An SU(N) antiferromagnet on a graph of seven sites and nine bonds

Each site has one of N colours A, B, …, and Pᵢⱼ swaps two sites. Enclose the lowest eigenvalue E₀ of
  (a) H = 2P₁₂ + P₁₃ + 2P₂₄ + P₂₅ + P₃₄ + 2P₃₅ + P₃₆ + P₅₆ + 2P₅₇, with N = 3
  (b) H = P₁₂ + P₁₃ + P₂₄ + P₂₅ + P₃₄ + P₃₅ + P₃₆ + P₅₆ + P₅₇, with N = 3
  (c) H = 4P₁₂ + 3P₁₃ + 4P₂₄ + 4P₂₅ + 3P₃₄ + 4P₃₅ + 4P₃₆ + 3P₅₆ + 2P₅₇, with N = 3
  (d) H = 4P₁₂ + 3P₁₃ + 3P₂₄ + 3P₂₅ + 3P₃₄ + 3P₃₅ + 2P₃₆ + 3P₅₆ + 4P₅₇, with N = 3

Bounds are rounded outwards (lower ones down, upper ones up). Percentages come from the rounded numbers as printed.

(a) Each swap is ±1, so E₀ ≥ −13. A group of sites is classified by Young diagrams of at most N rows, written by their row lengths. The sum of the swaps of a new site with the group equals the content of the new box, its column minus its row (Jucys and Murphy). Too few colours forbid the lowest contents. The swaps of two new sites with a group add up to their two contents minus their own swap, which must be 1 if their boxes share a row and −1 if they share a column. Split H into the left sides of
  P₁₂ + P₂₄ + P₂₅ + P₁₃ + P₃₄ + P₃₅ ≥ −3: adding 2 and 3 to {1, 4, 5} gives at least 1 + 2 − 1 from (1, 1, 1), 0 − 2 − 1 from (2, 1), −1 + 0 − 1 from (3)
  P₃₅ + P₅₆ + P₅₇ ≥ −2: site 5's box has content at least 1 − N = −2
  P₁₂ + P₂₄ + P₃₆ + P₅₇ ≥ −4
The shared terms add up: 1 + 1 = 2 for P₁₂, P₂₄, P₅₇, P₃₅. So E₀ ≥ −9.

For an upper bound, take the antisymmetric states of colours ABC on sites 1, 2 and 4; ABC on sites 3, 5 and 6; B on site 7. A swap is −1 within a group, and between groups its mean is the chance that the two colours agree. So ⟨H⟩ = 2·(−1) + 1/3 + 2·(−1) + 1/3 + 1/3 + 2·(−1) − 1 − 1 + 2·(1/3) = −19/3 ≤ −6.3333.

Hence −9 ≤ E₀ ≤ −6.3333, a gap of 25% of the trial energy's depth below the spectrum's mean (at 13/3). Numerically (uncertified) E₀ ≈ −7.6017, so the lower bound has 52% of the slack.

(b) Each swap is ±1, so E₀ ≥ −9. Split H into the left sides of
  P₁₂ + P₁₃ + P₂₄ + P₃₄ ≥ −2: adding 1 and 4 to {2, 3} gives at least 1 − 2 − 1 from (1, 1), −1 + 0 − 1 from (2)
  P₂₅ + P₃₅ + P₅₆ + P₅₇ ≥ −2: site 5's box has content at least −2
  P₃₆ ≥ −1
So E₀ ≥ −5.

For an upper bound, take the antisymmetric states of colours ABC on sites 1, 2 and 4; ABC on sites 3, 5 and 6; C on site 7. So ⟨H⟩ = −1 + 1/3 − 1 + 1/3 + 1/3 − 1 − 1 − 1 + 1/3 = −11/3 ≤ −3.6666.

Hence −5 ≤ E₀ ≤ −3.6666, a gap of 20% of the trial energy's depth below the spectrum's mean (at 3). Numerically E₀ ≈ −4.6809, so the upper bound has 76% of the slack.

(c) Each swap is ±1, so E₀ ≥ −31. Split H into the left sides of
  P₁₂ + P₁₃ + P₂₄ + P₃₄ ≥ −2: adding 1 and 4 to {2, 3} gives at least 1 − 2 − 1 from (1, 1), −1 + 0 − 1 from (2)
  P₁₂ + P₂₄ + P₂₅ ≥ −2: site 2's box has content at least −2
  2(P₁₂ + P₂₄ + P₂₅ + P₁₃ + P₃₄ + P₃₅) ≥ −6: adding 2 and 3 to {1, 4, 5} gives at least 1 + 2 − 1 from (1, 1, 1), 0 − 2 − 1 from (2, 1), −1 + 0 − 1 from (3)
  P₃₅ + P₅₆ + P₅₇ ≥ −2: site 5's box has content at least −2
  P₂₅ + P₃₅ + P₅₆ + P₅₇ ≥ −2: site 5's box has content at least −2
  4P₃₆ + P₅₆ ≥ −5
Here 1 + 1 + 1 = 3 for P₅₆; 1 + 1 + 2 = 4 for P₁₂, P₂₄; 1 + 2 = 3 for P₁₃, P₃₄; 1 + 2 + 1 = 4 for P₂₅; 2 + 1 + 1 = 4 for P₃₅; 1 + 1 = 2 for P₅₇. So E₀ ≥ −19.

For an upper bound, take the antisymmetric states of colours ABC on sites 1, 2 and 4; ABC on sites 3, 5 and 6; B on site 7. So ⟨H⟩ = 4·(−1) + 3·(1/3) + 4·(−1) + 4·(1/3) + 3·(1/3) + 4·(−1) + 4·(−1) + 3·(−1) + 2·(1/3) = −15.

Hence −19 ≤ E₀ ≤ −15, a gap of 16% of the trial energy's depth below the spectrum's mean (at 31/3). Numerically E₀ ≈ −17.2989, so the upper bound has 57% of the slack.

(d) Each swap is ±1, so E₀ ≥ −28. Split H into the left sides of
  3(P₁₂ + P₁₃ + P₂₄ + P₃₄) ≥ −6: adding 1 and 4 to {2, 3} gives at least 1 − 2 − 1 from (1, 1), −1 + 0 − 1 from (2)
  3(P₂₅ + P₃₅ + P₅₆ + P₅₇) ≥ −6: site 5's box has content at least −2
  P₁₂ + 2P₃₆ + P₅₇ ≥ −4
Here 1 + 3 = 4 for P₁₂, P₅₇. So E₀ ≥ −16.

For an upper bound, take the antisymmetric states of colours ABC on sites 1, 2 and 4; ABC on sites 3, 5 and 6; B on site 7. So ⟨H⟩ = 4·(−1) + 3·(1/3) + 3·(−1) + 3·(1/3) + 3·(1/3) + 3·(−1) + 2·(−1) + 3·(−1) + 4·(1/3) = −32/3 ≤ −10.6666.

Hence −16 ≤ E₀ ≤ −10.6666, a gap of 27% of the trial energy's depth below the spectrum's mean (at 28/3). Numerically E₀ ≈ −14.3851, so the upper bound has 70% of the slack.